An organic radical with 23 nuclei, in a field

An electron spin 1/2 has H = 200 Sᶻ + Σ A S·I (model values, MHz) with 1 × ¹⁴N (I = 1, A = 60), 4 × ¹H (I = 1/2, A = 40), 9 × ¹H (I = 1/2, A = 10), 6 × ²H (I = 1, A = 1) and 3 × ²H (I = 1, A = −15). Bound the lowest energy E at M = Sᶻ + Σ Iᶻ = −7, 0 and 12.

Bounds are rounded outwards (lower ones down, upper ones up), and the pieces' minima and the coefficients in Hψ/ψ are rounded down. Gains and percentages come from the printed bounds.

A star of bonds has no sign problem, so by Perron–Frobenius each group's total spin K is maximal in the lowest state, K = (1, 2, 9/2, 6, 3). Give each a piece A S·K + βSᶻ − μm, with m = Sᶻ + Kᶻ. These sum to H − μM if Σβ = 200 + 4μ, and then E ≥ μM + the sum of their minima. Their lower Breit–Rabi levels are −A/4 − μm − ½√(A²(K+½)² + 2Aβm + β²), or AK/2 ± β/2 − μm in the stretched states m = ±(K+½). With μ = 0, β = (114, 75, 11, 0, 0) gives E ≥ −98.571 − 88.462 − 32.085 − 3.500 − 22.500 = −245.118 at every M.

Barta's bound is E ≥ min Hψ/ψ for any ψ > 0, with the off-diagonal elements made negative. View a group as 2K qubits with n up, and take ψ = Π zⁿ. To the diagonal energy, flip-flops add −Σ|A|z(2K − n)/2 with the electron up, and −Σ|A|n/(2z) with it down.

M = −7. The basis state Sᶻ = −1/2, Kᶻ = (1, 2, −1/2, −6, −3) gives E ≤ −(200 + 60×1 + 40×2 − 10×1/2 − 1×6 + 15×3)/2 = −187. With μ = −4.9 the minima are:
  A = 60, β = 81, at m = 1/2: −15 + 2.45 − ½√(90² + 4860 + 81²) ≥ −82.409
  A = 40, β = 45, at m = 3/2: −10 + 7.35 − ½√(100² + 5400 + 45²) ≥ −68.652
  A = 10, β = 75, at m = −1: −2.5 − 4.9 − ½√(50² − 1500 + 75²) ≥ −48.098
  A = 1, β = 2, at m = −13/2 (stretched): 3 − 1 − 31.85 ≥ −29.850
  A = −15, β = −22.6, at m = −7/2 (stretched): −22.5 + 11.3 − 17.15 ≥ −28.350
So E ≥ −82.409 − 68.652 − 48.098 − 29.850 − 28.350 + 34.3 = −223.059. With z = (1.6, 1.6, 1.1, 0.055, 1), Hψ/ψ is at least:
  electron up, Σn = 9: −291.83 + 78n₁ + 52n₂ + 10.5n₃ + 0.527n₄, least at (0, 0, 0, 3, 6): −290.249
  electron down, Σn = 10: −27 − 48.75n₁ − 32.5n₂ − 9.546n₃ − 9.591n₄, least at (2, 4, 0, 4, 0): −292.864
So E ≥ −292.864 by Barta. Diagonalizing 950 states certifies [−200.12, −200.11], with ⟨Kᶻ⟩ ≈ (0.93, 1.86, −0.40, −6.00, −2.94).

M = 0. The basis state Sᶻ = −1/2, Kᶻ = (1, 2, 9/2, −4, −3) gives E ≤ −(200 + 60×1 + 40×2 + 10×9/2 − 1×4 + 15×3)/2 = −213. With μ = −0.7 the minima are:
  A = 60, β = 109.2, at m = 1/2: −15 + 0.35 − ½√(90² + 6552 + 109.2²) ≥ −96.162
  A = 40, β = 71, at m = 3/2: −10 + 1.05 − ½√(100² + 8520 + 71²) ≥ −85.698
  A = 10, β = 9.3, at m = 4: −2.5 + 2.8 − ½√(50² + 744 + 9.3²) ≥ −28.556
  A = 1, β = 12.2, at m = −9/2: −0.25 − 3.15 − ½√(6.5² − 109.8 + 12.2²) ≥ −7.909
  A = −15, β = −4.5, at m = −7/2 (stretched): −22.5 + 2.25 − 2.45 ≥ −22.700
So E ≥ −96.162 − 85.698 − 28.556 − 7.909 − 22.700 = −241.025. With z = (1.7, 1.7, 1.7, 1.7, 1), Hψ/ψ is at least:
  electron up, Σn = 16: −342.7 + 81n₁ + 54n₂ + 13.5n₃ + 1.35n₄, least at (0, 0, 0, 10, 6): −329.2
  electron down, Σn = 17: −27 − 47.648n₁ − 31.765n₂ − 7.942n₃ − 0.795n₄, least at (2, 4, 9, 2, 0): −322.424
So E ≥ −329.2 by Barta. Diagonalizing 1902 states certifies [−222.203, −222.202], with ⟨Kᶻ⟩ ≈ (0.98, 1.98, 4.49, −4.00, −2.98).

M = 12. The basis state Sᶻ = −1/2, Kᶻ = (1, 2, 9/2, 6, −1) gives E ≤ −(200 + 60×1 + 40×2 + 10×9/2 + 1×6 + 15×1)/2 = −203. With μ = 5 the minima are:
  A = 60, β = 96, at m = 1/2: −15 − 2.5 − ½√(90² + 5760 + 96²) ≥ −93.454
  A = 40, β = 59, at m = 3/2: −10 − 7.5 − ½√(100² + 7080 + 59²) ≥ −89.196
  A = 10, β = 5, at m = 4: −2.5 − 20 − ½√(50² + 400 + 5²) ≥ −49.542
  A = 1, β = 0, at m = 11/2: −0.25 − 27.5 − ½√(6.5² + 0²) ≥ −31.000
  A = −15, β = 60, at m = −1/2: 3.75 + 2.5 − ½√(52.5² + 900 + 60²) ≥ −36.342
So E ≥ −93.454 − 89.196 − 49.542 − 31.000 − 36.342 + 60 = −239.534. With z = (2.35, 2.88, 14.5, 154, 11.3), Hψ/ψ is at least:
  electron up, Σn = 28: −2429.4 + 100.5n₁ + 77.6n₂ + 77.5n₃ + 77.5n₄ + 77.25n₅, least at (0, 1, 9, 12, 6): −260.8
  electron down, Σn = 29: −27 − 42.766n₁ − 26.945n₂ − 5.345n₃ − 0.504n₄ + 6.836n₅, least at (2, 4, 9, 12, 2): −260.793
So E ≥ −260.8 by Barta. Diagonalizing 175 states certifies [−214.308, −214.307], with ⟨Kᶻ⟩ ≈ (0.98, 1.97, 4.48, 6.00, −0.96).

Each bound's distance from the upper end of E's enclosure, relative to that end's gain below the basis state. The last two bounds optimize a log ψ that is quadratic in the n's:
M | gain | pieces | Barta | quadratic, lower | quadratic, upper
−7 | 13.11 | 175% | 708% | −204.69 (35%) | −199.98 (0.99%)
0 | 9.202 | 205% | 1163% | −225.40 (35%) | −222.192 (0.11%)
12 | 11.307 | 223% | 411% | −217.85 (31%) | −214.287 (0.18%)